The Neumann gap of a polyomino of 21 squares

· A B C ·
D E F G H
I J K L M
N O P Q R
S T U · ·

With ∂ψ/∂n = 0 on the boundary of these 21 unit squares, the continuum −∇² has λ₁ = 0. Bound λ₂. How good are the upper bounds from its area and moments?

Bounds are rounded outwards (lower ones down, upper ones up). Widths and ratios come from the printed bounds.

Let m be the mean of ψ on a square. Over adjacent pairs, Σ(m − m′)² ≤ ∫|∇ψ|², and the variance within the squares is at most ∫|∇ψ|²/π². Adding the variances between and within them gives 1/λ₂ ≤ 1/a + 1/π², where a is the gap of the squares' graph Laplacian.

Dropping AE, CG, DI, EJ, GL, HM, NO, OP, PQ, QR, ST and TU leaves a tree. Join every pair of squares by its path. By Cauchy–Schwarz, 21/a is at most the largest total length of the paths through one link.

link | smaller side | sizes | each side's summed distances to it | total length
FK | ABCDEFGH | 8, 13 | 11, 26 | 8×13 + 13×11 + 8×26 = 455
JK | IJNOST | 6, 15 | 9, 30 | 6×15 + 15×9 + 6×30 = 405
KL | LMQR | 4, 17 | 4, 37 | 4×17 + 17×4 + 4×37 = 284
IJ | INS | 3, 18 | 3, 48 | 3×18 + 18×3 + 3×48 = 252
BF | ABC | 3, 18 | 2, 45 | 3×18 + 18×2 + 3×45 = 225
IN | NS | 2, 19 | 1, 66 | 2×19 + 19×1 + 2×66 = 189
LM | MR | 2, 19 | 1, 55 | 2×19 + 19×1 + 2×55 = 167
JO | OT | 2, 19 | 1, 51 | 2×19 + 19×1 + 2×51 = 159
EF | DE | 2, 19 | 1, 47 | 2×19 + 19×1 + 2×47 = 151
FG | GH | 2, 19 | 1, 47 | 2×19 + 19×1 + 2×47 = 151
KP | PU | 2, 19 | 1, 42 | 2×19 + 19×1 + 2×42 = 141
NS | S | 1, 20 | 0, 85 | 20 + 85 = 105
MR | R | 1, 20 | 0, 74 | 20 + 74 = 94
OT | T | 1, 20 | 0, 70 | 20 + 70 = 90
DE | D | 1, 20 | 0, 66 | 20 + 66 = 86
GH | H | 1, 20 | 0, 66 | 20 + 66 = 86
AB | A | 1, 20 | 0, 64 | 20 + 64 = 84
BC | C | 1, 20 | 0, 64 | 20 + 64 = 84
PU | U | 1, 20 | 0, 61 | 20 + 61 = 81
LQ | Q | 1, 20 | 0, 57 | 20 + 57 = 77

So a ≥ 3/65 and λ₂ ≥ 0.0459. The full Laplacian has the diagonal (2, 3, 2, 2, 4, 4, 4, 2, 3, 4, 4, 4, 3, 3, 4, 4, 3, 2, 2, 3, 2). With 0.345 taken off it, the pivots are 1.66, 2.05, 1.17, 1.66, 2.19, 2.05, 1.55, 1.01, 1.66, 0.981, −3.02, 7.73, 2.56, 2.26, 3.11, 3.40, 2.26, 0.690, 1.02, 0.796, 0.0026. Only K's is negative, so a > 0.345 and λ₂ ≥ 0.333. From above, try a bilinear ψ with these corner values:

  ·  −6  −8 −13 −15   ·
  6   0  −6 −12 −16 −18
  9   6   0  −8 −15 −17
 15  13   6  −3 −11 −15
 21  19  13   4 −10 −14
 23  21  15  13   ·   ·

Summed from A to U, ∫|∇ψ|² = (208 + 196 + 58 + 252 + 432 + 448 + 228 + 30 + 292 + 508 + 616 + 460 + 112 + 240 + 508 + 780 + 858 + 102 + 48 + 240 + 412)/6 = 3514/3, ∫ψ² = (1000 + 3520 + 7084 + 1116 + 216 + 1744 + 5964 + 9816 + 4306 + 1660 + 364 + 3310 + 7624 + 10524 + 6106 + 1290 + 1320 + 5676 + 15900 + 10524 + 4750)/36 = 51907/18 and ∫ψ = −3/4. Without its mean, ψ gives λ₂ ≤ 0.407. On triangles of diameter h, Crouzeix–Raviart elements with Liu's correction, and conforming linear ones, give these lower and upper bounds:

h | edges | lower | upper | width/upper | time
1 | 136 | 0.359 | 0.404 | 11% | 9 ms
1/2 | 524 | 0.372 | 0.388 | 4.1% | 30 ms
1/4 | 2056 | 0.3769 | 0.3825 | 1.5% | 70 ms
1/8 | 8144 | 0.3785 | 0.3807 | 0.58% | 0.5 s (also bounding λ₃ to λ₆)

From the picture's lower left corner, the centroid is (33/14, 5/2), the variances of x and y are 1073/588 and 143/84, and their covariance is 2/7. So 4x + 3y, less its mean, gives λ₂ ≤ 0.487, which is 1.3 times the table's 0.3807. The disc of equal area (Szegő–Weinberger) gives 1.8412²π/21 ≤ 0.508, or 1.3 times.